One qubit and two modes with transverse coupling

With Pauli matrices X, Y, Z and untruncated oscillators a and b, in units of a's quantum,
H = 0.25Z + a†a + 2b†b + 0.5X(a + a†) + 0.6X(b + b†).
Bound the ground energy E from below, by sums of squares and by constraints on the ground state's moments.

Bounds are rounded outwards (lower ones down, upper ones up). Gaps and percentages come from the printed numbers, unless stated otherwise.

H is real and commutes with Z(−1)^(a†a + b†b). A Ritz state with up to 8 quanta gives E ≤ −0.58027743, which is S ≈ 0.330 below the uncoupled level at −0.250. Dropping the squares A†A with A = 0.5X + a and 2A†A with A = 0.3X + b leaves −0.43 + 0.25Z, so E ≥ −0.6800, a gap of 0.30 S.

Any other squares A†A may be dropped too, if what remains acts on the qubit alone. Letting A combine a, a†, b, b† and qubit operators of the same symmetry gives −0.6005, closing 80% of that gap. Further terms in A, the best pair first:
Za and Za†: −0.5861, 94% closed (in their place, the pair with Zb would reach about −0.5921).
Zb and Zb†: −0.5827, 98% closed.

Pruned and rounded, such a certificate is H = R + Σ Qᵢⱼvᵢ†vⱼ, with Q positive semidefinite and given by its lower triangle:
v = (X, iY, a, a†, b, b†, Za, Za†),
Q = [0.342; −0.136, 0.208; 0.197, −0.017, 0.478; 0.025, −0.028, −0.006, 0.009; 0.562, −0.042, −0.011, 0, 1.984; 0.038, −0.042, 0, 0.011, 0, 0.016; −0.044, 0.238, 0.011, −0.004, 0.015, −0.012, 0.496; −0.033, 0.04, 0.004, −0.011, 0.012, −0.015, 0.006, 0.017].
Expanding reproduces H's terms with oscillators, for example:
Xa: 0.197 + 0.025 + 0.238 + 0.04 = 0.5
Xb: 0.562 + 0.038 = 0.6
a†a: 0.478 + 0.009 + 0.496 + 0.017 = 1
b†b: 1.984 + 0.016 = 2
iYa: 0.044 − 0.033 + 0.017 − 0.028 = 0
iYb: 0.042 − 0.042 = 0
a²: −0.006 + 0.006 = 0
b†a: −0.011 + 0.011 = 0
Za²: 0.004 − 0.004 = 0
Za†a: 2·0.011 − 2·0.011 = 0
What remains is R = −0.592, so E ≥ −0.592. This short version closes 88% of the first gap.

Allowing every A that is linear in the oscillators is the same as minimizing ⟨H⟩ over moments of degree 2 with all ⟨A†A⟩ ≥ 0, and gives −0.5827. An eigenstate also has ⟨[H, O]⟩ = 0, which that optimum violates. Of the most violated cases, these four gain most, with shares from unrounded bounds:
[H, Xa] = −0.5 − Xa + 0.5iYa has the mean 0.011. Imposed alone, it closes 4.0% of what is left.
[H, iYa] = −0.5Z + 0.5Xa − iYa − Za² − Za†a − 1.2(Zab + Zb†a) has the mean 0.011. Imposed alone, it closes under 1% of what is left.
[H, Xb] = −0.6 − 2Xb + 0.5iYb has the mean 0.0070. Imposed alone, it closes under 1% of what is left.
[H, iYb] = −0.6Z + 0.5Xb − 2iYb − Zab − Za†b − 1.2(Zb² + Zb†b) has the mean 0.0069. Imposed alone, it closes under 1% of what is left.
A ground state has ⟨O†[H, O]⟩ ≥ 0 as well, since O cannot lower its energy. The cases that limit the fourth moments are
O = a²: ⟨Xa†²a + 2a†²a²⟩ ≤ 0.
O = ab: ⟨0.6Xa†b†a + 0.5Xa†b†b + 3a†b†ab⟩ ≤ 0.
O = b²: ⟨1.2Xb†²b + 4b†²b²⟩ ≤ 0.

In the table O runs over the products whose commutator fits the degree, and ⟨Oᵢ†[H, Oⱼ]⟩ is a positive matrix.
constraints | moments | lower bound | gap/S | time
degree 2: squares | 17 | −0.5827 | 0.0073 | 10 ms
and [H, O] | 17 | −0.5823 | 0.0061 | 10 ms
and O†[H, O] | 17 | −0.5823 | 0.0061 | 20 ms
degree 4: squares alone | 75 | −0.5827 | 0.0073 | 40 ms
and O†[H, O] for O = a², ab, b² | 75 | −0.580297 | 5.9e-5 | 40 ms
and [H, O] | 75 | −0.580293 | 4.7e-5 | 40 ms
and O†[H, O] | 75 | −0.58027744* | 3.0e-8 | 80 ms
*Proved, but the solver was too inaccurate to tell whether these constraints give more.
Squares of degree 4 alone gain nothing, as their quartic terms cannot cancel. The solver's residuals are bounded with the ground state's ‖aᵏψ‖ ≤ 0.5ᵏ and ‖bᵏψ‖ ≤ 0.3ᵏ, which follow from taking those powers for O. Maximizing ⟨H⟩ under the last row's constraints gives E ≤ −0.5802774 with no trial state.

With ⟨H⟩ held below the Ritz bound, the sixth row encloses these moments of the equal mixture of ground states:
moment | first row's optimum (uncertified) | proved
⟨Z⟩ | −0.682 | [−0.6812, −0.6811]
⟨Xa⟩ | −0.395 | [−0.3865, −0.3864]
⟨Xb⟩ | −0.263 | [−0.2602, −0.2601]
⟨a²⟩ | 0.198 | [0.1932, 0.1933]
⟨a†a⟩ | 0.159 | [0.1520, 0.1521]
⟨b†b⟩ | 0.070 | [0.0682, 0.0683]